Relaxation rate of a birth–death process with division

A count n = 0, 1, 2, … rises by one at rate b(n) = 8 + n (inflow + division) and falls by one at rate d(n) = 3n + 0.1n(n − 1) (decay + pairwise competition). Bound the generator's gap Δ, with no cut-off on n.

Bounds are rounded outwards (lower ones down, upper ones up), and the constant B in Hardy's inequality is rounded up. Percentages come from the printed bounds.

For any observable f, the differences f(n+1) − f(n) decay under a tridiagonal matrix whose row n is −d(n), a(n) = b(n) + d(n+1), −b(n+1). Constants drop out, so its lowest level is Δ. A positive trial vector with successive ratios v(n) gives Chen's Barta-type bound Δ ≥ inf κ(n), κ = a(n) − d(n)/v(n−1) − b(n+1)v(n).
With v = 1, κ = 0.2n + 2, and runs 2, 2.2, 2.4, 2.6, 2.8, 3, …. Its least value is at n = 0, so Δ ≥ 2.

From π(n+1)/π(n) = b(n)/d(n+1), the equilibrium π runs 0.0492, 0.1312, 0.1904, 0.1983, 0.1653, 0.1167, 0.0722, 0.0401, 0.0203, 0.0095, 0.0041, …, with median 3. Hardy's inequality gives Δ ≥ 1/(4B), where B is the largest product of a tail's probability and the resistance Σ1/(πb) between it and the median. From the unrounded π, the largest on each side are 0.1803 × 1.372 for n ≤ 1 and 0.2657 × 0.9626 for n ≥ 5. So Δ ≥ 1/(4 × 0.256) ≥ 0.976.

To force κ ≥ x, take p(n) = b(n+1)v(n) from the pivots p(n) = a(n) − x − b(n)d(n)/p(n−1):
n | b | d | a | p at x = 2.68, rounded down | at 2.7, up
0 | 8 | 0 | 11 | 8.32 | 8.3
1 | 9 | 3 | 15.2 | 9.274 | 9.247
2 | 10 | 6.2 | 19.6 | 10.23 | 10.2
3 | 11 | 9.6 | 24.2 | 11.19 | 11.15
4 | 12 | 13.2 | 29 | 12.16 | 12.1
5 | 13 | 17 | 34 | 13.14 | 13.04
6 | 14 | 21 | 39.2 | 14.14 | 13.96
7 | 15 | 25.2 | 44.6 | 15.18 | 14.83
8 | 16 | 29.6 | 50.2 | 16.32 | 15.57
9 | 17 | 34.2 | 56 | 17.69 | 15.96
10 | 18 | 39 | 62 | 19.63 | 15.32
11 | 19 | 44 | 68.2 | – | 10.94
12 | 20 | 49.2 | 74.6 | – | −18.04
As p(10) ≥ b(11), continue with v = 1. Then κ(11 + j) − 2.68 ≥ 0.2j + 1.52 ≥ 0, so Δ ≥ 2.68. The pivot −18.04 shows that a finite block has a level at or below 2.7, so Δ ≤ 2.7.

The same two tests, with x optimized:
pivots kept | tail v | Δ ≥ | Δ ≤ | width over the best upper bound | seconds
3 | 1 | 2.28 | 5.68 | 126% | 0.03
5 | 1 | 2.49 | 3.87 | 51% | 0.02
8 | 1 | 2.654 | 2.93 | 10% | 0.03
10 | 1 | 2.6822 | 2.750 | 2.5% | 0.03
13 | 1 | 2.68923 | 2.6944 | 0.19% | 0.03
15 | 1 | 2.68963 | 2.69031 | 0.025% | 0.02
18 | 1 | 2.68968 | 2.68971 | 0.0011% | 0.03

So 2.68968 ≤ Δ ≤ 2.68971, a width of 0.0011% of the upper bound. Hardy reaches 36% of that bound, and v = 1 reaches 74%. The test function n has ⟨b⟩/Var n ≈ 11.4/4.19, about 1.01 times that bound (uncertified).